Is there a gap in a qubit chain with the moves 001 ↔ 010 and 011 ↔ 101 ↔ 110?

Each site of an infinite chain has the states |0⟩, |1⟩, and H = Σhᵢ, where hᵢ acts on 3 consecutive sites as P₁ + P₂ + P₃, with orthogonal projectors on
P₁: 2|001⟩ − 3|010⟩
P₂: 2|011⟩ + |101⟩ + 2|110⟩
P₃: the span of |100⟩, |111⟩
Bound Δ, the infimum of the positive spectrum over all finite defects and domain walls between zero-energy states.

All bounds are rounded outwards (lower ones down, upper ones up). The percentage width comes from the printed bounds, as does the percentage after “at least”, which is rounded down.

The moves conserve the count N(1). Up to period 3, the repeating pattern on which no term acts is 0.

Upper bounds. H maps a finite defect in such patterns only to other shapes and positions of it, and any positive level among these is at least Δ (z is the Bloch phase per step, tried at ±1). A search of hundreds of defects for low levels gave this example:
- …000 1 000… only hops, in steps of 1. On it 13H = 26 − 6z − 6z⁻¹. At z = 1 this is 14/13.

On 4 sites, h₁+h₂ splits the strings on which it acts into connected classes:
0001 0010 0100: [[4,−6,0], [−6,13,−6], [0,−6,22]]/13, characteristic polynomial (x − 1)(169x² − 338x + 16), eigenvalues (13 − 3√17)/13, 1, (13 + 3√17)/13
0011 0101 0110 1001 1010 1100: [[88,−28,52,0,0,0], [−28,94,26,0,0,0], [52,26,104,0,26,52], [0,0,0,153,−54,0], [0,0,26,−54,94,26], [0,0,52,0,26,169]]/117, eigenvalues 0.121, 0.493, 0.923, 1.08, …
0111 1011 1101 1110: [[13,2,4,0], [2,5,4,4], [4,4,5,2], [0,4,2,13]]/9, characteristic polynomial (9x² − 14x + 1)(9x² − 22x + 9), eigenvalues (7 − 2√10)/9, (11 − 2√10)/9, (7 + 2√10)/9, (11 + 2√10)/9
1000: 1
1111: 2

On 5 sites, h₁+h₂+h₃ has these classes:
00001 00010 00100 01000: [[4,−6,0,0], [−6,13,−6,0], [0,−6,26,−6], [0,0,−6,22]]/13, characteristic polynomial (x − 1)(169x³ − 676x² + 656x − 32), eigenvalues 0.0515, 1, 1.51, 2.44
the 10 strings connected to 00011: eigenvalues 0.272, 0.833, 1, 1.09, …
the 10 strings connected to 00111: eigenvalues 0.277, 0.459, 0.722, 1.10, …
01111 10111 11011 11101 11110: [[22,2,4,0,0], [2,14,4,4,0], [4,4,9,4,4], [0,4,4,14,2], [0,0,4,2,22]]/9, characteristic polynomial (9x² − 32x + 24)(81x³ − 441x² + 688x − 264), eigenvalues 0.570, (16 − 2√10)/9, 1.96, (16 + 2√10)/9, …
10000: 1
11111: 3

A short certificate, checked exactly, is M = 0.55{h₁,h₂} + 0.4{h₂,h₃} + 0.05{h₃,h₄} + 0.6{h₁,h₃} + 0.4{h₂,h₄} + {h₁,h₄} + ΣᵢΣ_P aᵢ(P) Pᵢ ≥ 0, where h = ΣP:
projector | a₁, a₂, a₃, a₄ | 1 − Σa
P₁ | 0.2, 0.2, 0.15, 0.02 | 0.43
P₂ | −0.17, 0.2, 0.45, 0.09 | 0.43
P₃ | 0.01, −0.06, 0.3, 0.32 | 0.43
The anticommutators have total weight 1 at each distance up to 3, as in H², and farther terms commute and have products ≥ 0. So the translates of M add up to at most H² − 0.43H, and Δ ≥ 0.43.

Lower bounds. Let εₘ be the least nonzero level of m consecutive terms with open ends. Terms more than 2 apart commute, so their products are ≥ 0, and ‖h‖ ≤ 1. Squaring the block and adding its translates, as Knabe did, then gives Δ ≥ (mεₘ − 2²)/(m − 2), which no length below makes positive. More flexibly, a semidefinite program makes Σᵢⱼhᵢhⱼ/(m − |i − j|) − γΣhᵢ/m + Y⊗1 − 1⊗Y ≥ 0 on the block, where Y acts on the excited states of m − 1 terms, within each class of strings that they connect. Over all translates Y cancels and only distant products are missing, so H² ≥ γH and Δ ≥ γ.
m | largest matrix | εₘ ≥ | in the class of | unknowns in Y | γ | seconds
3 | 10 | 0.0514 | 00001 | 39 | 0.250 | 0.05
4 | 20 | 0.0516 | 000001 | 137 | 1.007 | 0.06
5 | 35 | 0.0516 | 0000001 | 488 | 1.07692 | 0.1
6 | 70 | 0.0516 | 00000001 | – | not run | 0.01
7 | 126 | 0.0516 | 000000001 | – | not run | 0.03
8 | 252 | 0.0516 | 0000000001 | – | not run | 0.09

What mattered at m = 5. Each version of that inequality is limited by a worst block state (uncertified), whose products at distance 0, 1, … add up to about the best γ, in units of its energy. With Y = 0 it has ≈0, <1, 3, 57, 40% of its energy on successive terms, whereas Y forces equal shares.
version | % of its energy in the leading parts of h | products by distance | γ
Y = 0 | P₁: 71, P₃: 29 | 1.000, −1.308, 0.167, ≈0, ≈0 | none
no products beyond distance 2 | P₃: 38, P₂: 36, P₁: 26 | 1.000, −0.197, −0.330 | 0.473
full | P₃: 93, P₁: 7 | 1.000, 0.363, −0.286, ≈0, ≈0 | 1.07692

So 1.07692 ≤ Δ ≤ 14/13, a width of under 0.001% of the upper bound. The level ε₈ ≤ 0.0517, with ≈0, ≈0, ≈0, ≈0, <1, 4, 55, 41% of its energy on successive terms, lies at least 95% below Δ: the ends put it inside the bulk gap.